Gap of a frustration-free condensate with 6 modes

N bosons with annihilators a, b, c, d, e, f have the Hamiltonian H/N, where H = 2B₁†B₁ + B₂†B₂ + B₃†B₃ + B₄†B₄ + 2B₅†B₅ + B₆†B₆ and
B₁ = ac − b²
B₂ = ae − bd
B₃ = af − d²
B₄ = be − cd
B₅ = bf − de
B₆ = cf − e²
Bound the least nonzero level Δ as N → ∞.

All bounds are rounded outwards (lower ones down, upper ones up). The percentage width comes from the printed bounds.

H is a sum of positive terms hᵢⱼ, one for each pair of particles. On monomials in the creation operators it acts by differentiation, and is an integer matrix. It conserves n(b) + 2n(c) + n(e) and n(b) + 2n(c) − n(d) − 2n(f). Two particles: H = [[2,−4], [−2,4]] on ac,b²; H = [[1,−1], [−1,1]] on ae,bd; H = [[1,−2], [−1,2]] on af,d²; H = [[1,−1], [−1,1]] on be,cd; H = [[2,−2], [−2,2]] on bf,de; H = [[1,−2], [−1,2]] on cf,e²; and H = 0 on any other pair. So a pair term has norm 6.

Upper bounds. A condensate φ on which every B vanishes has zero energy. Move one boson to an eigenvector of the weighted sum of ∇B∇Bᵀ/|φ|². That state is an eigenstate of H/N up to an error of order 1/√N, so each nonzero eigenvalue x is at least Δ. A search for condensates with low x gave these examples. By amplitudes a:b:c:d:e:f,
1:0:0:0:0:0 has [[0,0,0,0,0,0], [0,0,0,0,0,0], [0,0,2,0,0,0], [0,0,0,0,0,0], [0,0,0,0,1,0], [0,0,0,0,0,1]], x³(x − 1)²(x − 2) = 0, so Δ ≤ 1.
0:0:1:0:0:0 has [[2,0,0,0,0,0], [0,0,0,0,0,0], [0,0,0,0,0,0], [0,0,0,1,0,0], [0,0,0,0,0,0], [0,0,0,0,0,1]], x³(x − 1)²(x − 2) = 0, so Δ ≤ 1.
0:0:0:0:0:1 has [[1,0,0,0,0,0], [0,2,0,0,0,0], [0,0,1,0,0,0], [0,0,0,0,0,0], [0,0,0,0,0,0], [0,0,0,0,0,0]], x³(x − 1)²(x − 2) = 0, so Δ ≤ 1.
1:6:36:0:0:0 has [[2592,−864,72,0,0,0], [−864,288,−24,0,0,0], [72,−24,2,0,0,0], [0,0,0,1332,−222,0], [0,0,0,−222,37,0], [0,0,0,0,0,1369]]/1333, x³(1333x − 1369)²(1333x − 2882) = 0, so Δ ≤ 1.028.
1:0:0:6:0:36 has [[1296,0,0,−432,0,36], [0,2628,0,0,−438,0], [0,0,1334,0,0,0], [−432,0,0,144,0,−12], [0,−438,0,0,73,0], [36,0,0,−12,0,1]]/1333, x³(1333x − 1334)(1333x − 1441)(1333x − 2701) = 0, so Δ ≤ 1.001.
0:0:1:0:6:36 has [[1334,0,0,0,0,0], [0,2628,0,−438,0,0], [0,0,1296,0,−432,36], [0,−438,0,73,0,0], [0,0,−432,0,144,−12], [0,0,36,0,−12,1]]/1333, x³(1333x − 1334)(1333x − 1441)(1333x − 2701) = 0, so Δ ≤ 1.001.

Lower bounds. H² sums products of pair terms that coincide (≥ 0), share one particle (T) or are disjoint (R ≥ 0). If T + tR ≥ κH for n particles and some fixed t, averaging over the n-subsets of N particles gives T + tR(n − 3)/(N − 3) ≥ κH(N − 2)/(n − 2). For large N the left side is at most H², so Δ ≥ κ/(n − 2). For n = 3, κ is the least generalized eigenvalue away from the zero mode. On the classes of connected states on which H acts, leaving out repeated spectra:
a²c,ab²: H = [[4,−4], [−4,4]], T = [[8,−8], [−8,8]], κ = 2
a²e,abd: H = [[2,−1], [−2,1]], T = [[2,−1], [−2,1]], κ = 1
abc,b³: H = [[2,−12], [−2,12]], T = [[16,−96], [−16,96]], κ = 8
abe,acd,b²d: H = [[2,−1,−2], [−1,3,−4], [−1,−2,6]], T = [[3,1,−8], [1,4,−10], [−4,−5,18]], 5κ² − 19κ + 11 = 0, κ = (19 − √141)/10
abf,ade,bd²: H = [[3,−2,−2], [−2,3,−2], [−1,−1,4]], T = [[4,−2,−4], [−2,5,−6], [−2,−3,10]], 5κ² − 19κ + 16 = 0, κ = (19 − √41)/10
acf,ae²,b²f,bde,cd²: H = [[4,−2,−4,0,−2], [−1,4,0,−1,0], [−2,0,8,−2,0], [0,−2,−4,4,−2], [−1,0,0,−1,4]], T = [[10,−10,−24,12,−10], [−5,10,8,−6,4], [−12,8,40,−16,8], [12,−12,−32,16,−12], [−5,4,8,−6,10]], (2κ − 3)(4κ³ − 35κ² + 60κ − 8) = 0, κ = 0.1455
adf,d³: H = [[1,−6], [−1,6]], T = [[4,−24], [−4,24]], κ = 4
aef,bdf,d²e: H = [[2,−1,−2], [−1,3,−4], [−1,−2,6]], T = [[2,1,−6], [1,8,−18], [−3,−9,24]], 5κ² − 24κ + 15 = 0, κ = (12 − √69)/5
So Δ ≥ 0.145.
For n = 4, t = 1, κ is the least generalized eigenvalue away from the zero mode. On the worst classes of connected states on which H acts, leaving out repeated spectra:
a³e,a²bd: H = [[3,−1], [−3,1]], T + R = [[6,−2], [−6,2]], κ = 2
a²be,a²cd,ab²d: H = [[3,−1,−2], [−1,5,−4], [−2,−4,6]], T + R = [[8,2,−10], [2,16,−18], [−10,−18,28]], 7κ² − 46κ + 62 = 0, κ = (23 − √95)/7
a²cf,a²e²,ab²f,abde,acd²,b²d²: H = [[7,−2,−4,0,−2,0], [−1,6,0,−1,0,0], [−4,0,9,−2,0,−2], [0,−4,−4,5,−2,−4], [−2,0,0,−1,6,−4], [0,0,−1,−1,−2,10]], T + R = [[38,−20,−40,12,−20,16], [−10,28,8,−9,4,4], [−40,16,64,−18,16,−24], [24,−36,−36,29,−10,−36], [−20,8,16,−5,28,−36], [8,4,−12,−9,−18,76]], 336κ⁵ − 8447κ⁴ + 77683κ³ − 322312κ² + 604668κ − 410112 = 0, κ = 1.635
abef,acdf,ade²,b²df,bd²e,cd³: H = [[5,−1,−4,−2,−2,0], [−1,5,−2,−4,0,−6], [−2,−1,8,0,−2,0], [−1,−2,0,10,−4,0], [−1,0,−2,−4,9,−3], [0,−1,0,0,−1,9]], T + R = [[23,0,−30,−14,−6,12], [0,22,−16,−34,28,−66], [−15,−8,52,16,−26,12], [−7,−17,16,82,−58,24], [−3,14,−26,−58,78,−48], [2,−11,4,8,−16,66]], 532κ⁵ − 15650κ⁴ + 170415κ³ − 855991κ² + 1955395κ − 1573624 = 0, κ = 1.740
acf²,ae²f,b²f²,bdef,cd²f,d²e²: H = [[6,−2,−4,0,−2,0], [−2,5,0,−1,0,−2], [−2,0,12,−2,0,0], [0,−2,−8,6,−2,−8], [−2,0,0,−1,5,−2], [0,−1,0,−2,−1,12]], T + R = [[28,−16,−48,12,−16,8], [−16,20,16,−5,8,−20], [−24,8,112,−28,8,16], [24,−10,−112,52,−10,−104], [−16,8,16,−5,20,−20], [4,−10,16,−26,−10,120]], (5κ − 12)(19κ⁴ − 501κ³ + 4330κ² − 13474κ + 11464) = 0, κ = 1.349
aef²,bdf²,d²ef: H = [[3,−1,−2], [−1,5,−4], [−2,−4,6]], T + R = [[6,2,−8], [2,24,−26], [−8,−26,34]], 7κ² − 53κ + 70 = 0, κ = (53 − √849)/14
So Δ ≥ 0.674.

Lower bounds on Δ as n grows. Knabe's version uses only the n-particle gap ε and the pair term's norm, and the other columns are κ/(n − 2):
n | largest matrix | gap ε of H ≥ | Knabe (ε − 6)/(n − 2) | t = 0 | t = 1 | t = 100 | seconds
3 | 5 | 3 | none | 0.145 | 0.145 | 0.145 | 0.1
4 | 6 | 4 | none | 0.527 | 0.674 | 0.852 | 0.2
5 | 9 | 5 | none | 0.685 | 0.819 | 0.905 | 0.3
7 | 18 | 7 | 1/5 | 0.829 | 0.913 | 0.952 | 0.7
10 | 40 | 10 | 1/2 | 0.912 | 0.955 | 0.977 | 2

So 0.977 ≤ Δ ≤ 1, a width of 2.3% of the upper bound. A worst state (uncertified) at n = 10, t = 100 has mean composition 8:1:≈0:3:9:79%, against 0:0:0:0:0:100% for the nearest tied best condensate above.